Temple's inequality for a Coulomb-plus-quadratic potential on the half-line

(a) A particle on the half-line x > 0, with ψ(0) = 0, has H = −d²/dx² + V with V = 4x² − 2/x (ħ²/2m = 1). E₀ is its lowest energy. Enclose E₀ from the mean and variance of H in simple states, with a proved bound on the next level.
(b) As in (a), with V = 4x² − 10/x.

Bounds are rounded outwards (lower ones down, upper ones up), and energy variances are rounded up. Gaps and percentages come from the rounded numbers as printed.

(a) Writing ψ = xf(x) makes f a radial function in 3 dimensions, with ∇²f = f″ + 2f′/x and weight x².

Let E₁ be the next level. The isotonic potential V₀ = 4x² − 2/(9x²) has levels eₙ = 2(4n + 7/3). Since
  x²(V − V₀ + 9/2) = 9x²/2 − 2x + 2/9 = (9/2)(x − 2/9)² ≥ 0
min–max gives E₁ ≥ 38/3 − 9/2 = 49/6.

If E₁ ≥ ρ, then (H − E₀)(H − ρ) ≥ 0, so a state of mean energy η < ρ and variance σ² gives Temple's bounds η − σ²/(ρ − η) ≤ E₀ ≤ η. Take ρ = 49/6.

For f = φ = e^(−2x), (H + 4)f = (4x² + 2/x)φ. Averaging over the normalized φ², ⟨xⁿ⁺¹⟩/⟨xⁿ⟩ = (n + 3)/4, so ⟨1/x²⟩ = 8, ⟨1/x⟩ = 2, ⟨x⟩ = 3/4, ⟨x²⟩ = 3/4 and ⟨x⁴⟩ = 45/32. Then
  (f, (H + 4)f) = ⟨4x² + 2/x⟩ = 3 + 4 = 7
  ‖(H + 4)f‖² = ⟨16x⁴ + 16x + 4/x²⟩ = 45/2 + 12 + 32 = 133/2
so η = −4 + 7 = 3 and σ² = 133/2 − 7² = 35/2. Thus E₀ ≥ 3 − (35/2)/(49/6 − 3) = −12/31 > −0.388.

For f = (1 + 2x)φ with φ = e^(−3x), (H − 3)f = (8x³ + 4x² − 24x + 8)φ. Averaging over the normalized φ², ⟨xⁿ⁺¹⟩/⟨xⁿ⟩ = (n + 3)/6, so ⟨x⟩ = 1/2, ⟨x²⟩ = 1/3, ⟨x³⟩ = 5/18, ⟨x⁴⟩ = 5/18, ⟨x⁵⟩ = 35/108 and ⟨x⁶⟩ = 35/81. Then
  ‖f‖² = ⟨4x² + 4x + 1⟩ = 4/3 + 2 + 1 = 13/3
  (f, (H − 3)f) = ⟨16x⁴ + 16x³ − 44x² − 8x + 8⟩ = 40/9 + 40/9 − 44/3 − 4 + 8 = −16/9
  ‖(H − 3)f‖² = ⟨64x⁶ + 64x⁵ − 368x⁴ − 64x³ + 640x² − 384x + 64⟩ = 2240/81 + 560/27 − 920/9 − 160/9 + 640/3 − 192 + 64 = 1112/81
so η = 3 + (−16/9)/(13/3) = 101/39 and σ² = (1112/81)/(13/3) − (16/39)² < 3. Thus E₀ ≥ 101/39 − 3/(49/6 − 101/39) = 11603/5655 > 2.051.

For f = (1 + 8x/3 + 16x²/3)φ with φ = e^(−4x), (H − 2)f = (64x⁴/3 + 32x³/3 − 92x² + 208x/3 − 38/3 + 2/(3x))φ. Averaging over the normalized φ², ⟨xⁿ⁺¹⟩/⟨xⁿ⟩ = (n + 3)/8, so ⟨1/x²⟩ = 32, ⟨1/x⟩ = 4, ⟨x⟩ = 3/8, ⟨x²⟩ = 3/16, ⟨x³⟩ = 15/128, ⟨x⁴⟩ = 45/512, ⟨x⁵⟩ = 315/4096, ⟨x⁶⟩ = 315/4096, ⟨x⁷⟩ = 2835/32768 and ⟨x⁸⟩ = 14175/131072. Then
  ‖f‖² = ⟨256x⁴/9 + 256x³/9 + 160x²/9 + 16x/3 + 1⟩ = 5/2 + 10/3 + 10/3 + 2 + 1 = 73/6
  (f, (H − 2)f) = ⟨1024x⁶/9 + 1024x⁵/9 − 3968x⁴/9 + 1216x³/9 + 76x²/3 + 352x/9 − 98/9 + 2/(3x)⟩ = 35/4 + 35/4 − 155/4 + 95/6 + 19/4 + 44/3 − 98/9 + 8/3 = 52/9
  ‖(H − 2)f‖² = ⟨4096x⁸/9 + 4096x⁷/9 − 34304x⁶/9 + 8960x⁵/9 + 28208x⁴/3 − 116992x³/9 + 7152x² − 16912x/9 + 2276/9 − 152/(9x) + 4/(9x²)⟩ = 1575/32 + 315/8 − 2345/8 + 1225/16 + 26445/32 − 4570/3 + 1341 − 2114/3 + 2276/9 − 608/9 + 128/9 = 1583/144
so η = 2 + (52/9)/(73/6) = 542/219 and σ² = (1583/144)/(73/6) − (104/219)² < 0.679. Thus E₀ ≥ 542/219 − 0.679/(49/6 − 542/219) > 2.355.

So 2.355 ≤ E₀ ≤ 2.475, a gap of 2.9% of the kinetic energy (4.20). Numerically (uncertified) E₀ ≈ 2.4474. On the same scale the lower bounds −0.388, 2.051 and 2.355 miss it by 68%, 9.4% and 2.2%, and the upper bounds 3.000, 2.590 and 2.475 by 13%, 3.4% and 0.66%. With the numerical E₁ ≈ 11.22 for ρ, the last state would give about 2.3972 (uncertified).

(b) The Coulomb potential V₀ = −12/x has levels eₙ = −36/(n + 1)². Since
  x(V − V₀ − 23/5) = 4x³ − 23x/5 + 2 = 4x(x − 1/2)² + 4(x − 7/10)² + 1/25 ≥ 0
min–max gives E₁ ≥ −9 + 23/5 = −22/5.

Take ρ = −22/5.

For f = φ = e^(−5x), (H + 25)f = 4x²φ. Averaging over the normalized φ², ⟨xⁿ⁺¹⟩/⟨xⁿ⟩ = (n + 3)/10, so ⟨x²⟩ = 3/25 and ⟨x⁴⟩ = 9/250. Then
  (f, (H + 25)f) = ⟨4x²⟩ = 12/25
  ‖(H + 25)f‖² = ⟨16x⁴⟩ = 72/125
so η = −25 + 12/25 = −613/25 and σ² = 72/125 − (12/25)² = 216/625. Thus E₀ ≥ −613/25 − (216/625)/(−22/5 + 613/25) = −61711/2515 > −24.53718.

For f = (1 − x/2)φ with φ = e^(−9x/2), (H + 25)f = (−2x³ + 4x² − 19x/8 + 3/4)φ. Averaging over the normalized φ², ⟨xⁿ⁺¹⟩/⟨xⁿ⟩ = (n + 3)/9, so ⟨x⟩ = 1/3, ⟨x²⟩ = 4/27, ⟨x³⟩ = 20/243, ⟨x⁴⟩ = 40/729, ⟨x⁵⟩ = 280/6561 and ⟨x⁶⟩ = 2240/59049. Then
  ‖f‖² = ⟨x²/4 − x + 1⟩ = 1/27 − 1/3 + 1 = 19/27
  (f, (H + 25)f) = ⟨x⁴ − 4x³ + 83x²/16 − 11x/4 + 3/4⟩ = 40/729 − 80/243 + 83/108 − 11/12 + 3/4 = 955/2916
  ‖(H + 25)f‖² = ⟨4x⁶ − 16x⁵ + 51x⁴/2 − 22x³ + 745x²/64 − 57x/16 + 9/16⟩ = 8960/59049 − 4480/6561 + 340/243 − 440/243 + 745/432 − 19/16 + 9/16 = 148265/944784
so η = −25 + (955/2916)/(19/27) = −50345/2052 and σ² = (148265/944784)/(19/27) − (955/2052)² < 0.00641. Thus E₀ ≥ −50345/2052 − 0.00641/(−22/5 + 50345/2052) > −24.53492.

So −24.53492 ≤ E₀ ≤ −24.53460, a gap of 0.0012% of the kinetic energy (25.9). Numerically (uncertified) E₀ ≈ −24.534687. On the same scale the lower bounds −24.53718 and −24.53492 miss it by 0.0096% and 0.00090%, and the upper bounds −24.52000 and −24.53460 by 0.057% and 0.00034%. With the numerical E₁ ≈ −1.721 for ρ, the last state would give about −24.534881 (uncertified).